A Delsarte–Yudin test of 3 mutually unbiased bases in dimension 17 as a ground state of 1/(r² + 2) on ℂP¹⁶

N = 51 pure states of a system with 17 levels act as classical particles. Unit vectors x and y have the distance r = √(1 − |⟨x,y⟩|²). The energy E sums 1/(r² + 2) over all 1275 pairs, and E₀ is its minimum. The candidate is 3 of the 18 mutually unbiased bases that are known to exist here.

Bounds are rounded outwards (lower ones down, upper ones up). Unlike other decimals, differences from a bound (also as percentages) use its printed value.

A vector is orthogonal to the 16 others of its basis, and has squared overlap 1/17 with the 34 in other bases.

With t = |⟨x,y⟩|², a pair has f(t) = 1/(3 − t). The zonal polynomials of ℂP¹⁶ are P₁ = (17t − 1)/16, P₂ = (171t² − 36t + 1)/136, P₃ = (1330t³ − 570t² + 57t − 1)/816, … Decimals are calculated from unrounded values, and then rounded.
t | partners n | f | P₁ | P₂ | P₃
0 | 16 | 1/3 | −1/16 | 1/136 | −1/816
1/17 | 34 | 17/50 | 0 | −19/4913 | 200/250563
So E/N = ½ Σ n f = 1267/150. The candidate's structure factors S_k = 1 + Σ n P_k are S₁ = 0, S₂ = 285/289, S₃ = 4950/4913, so it's a 1-design. Any configuration's S_k are sums of squares, and for h = Σ c_k P_k,
2E/N = 51c₀ − h(1) + Σ n (f − h) + Σ_(k≥1) c_k S_k.
A bound needs h ≤ f and c₁, c₂, … ≥ 0.

Interpolating f at its own 0, 1/17, 1/17 gives Newton coefficients 1/3, 17/150, 289/7500, and h = 11479/33750 + (1332/11875) P₁ + (9826/320625) P₂. It proves E₀/N ≥ 8.43155, and misses the candidate by (c₂S₂)/2 ≈ 0.0151.

With S₁ = 0 the 50 partners have the mean t = 1/25, so Jensen's inequality suggests a tangent there. At t = 1/25, f = 25/74 and f′ = 625/5476, so the tangent is h = 15825/46546 + (2500/23273) P₁. The slack f − h = (625/5476)(t − 1/25)²/(3 − t) is nonnegative on [0, 1). Hence E₀/N ≥ (51c₀ − h(1))/2 = (51 × 15825/46546 − 1225/2738)/2, and
8.445945 ≤ E₀/N ≤ 8.446667.

These bounds differ by 0.000722, which is 1.3% of the 0.0565 saved over random positions. Of the slack, 67.6% comes from t = 0 and 32.4% from t = 1/17. The candidate is not a ground state: numerical descent reaches a verified E/N ≤ 8.445948, which is below the candidate's E/N by 0.000719, or over 99% of the gap. So 8.445945 ≤ E₀/N ≤ 8.445948.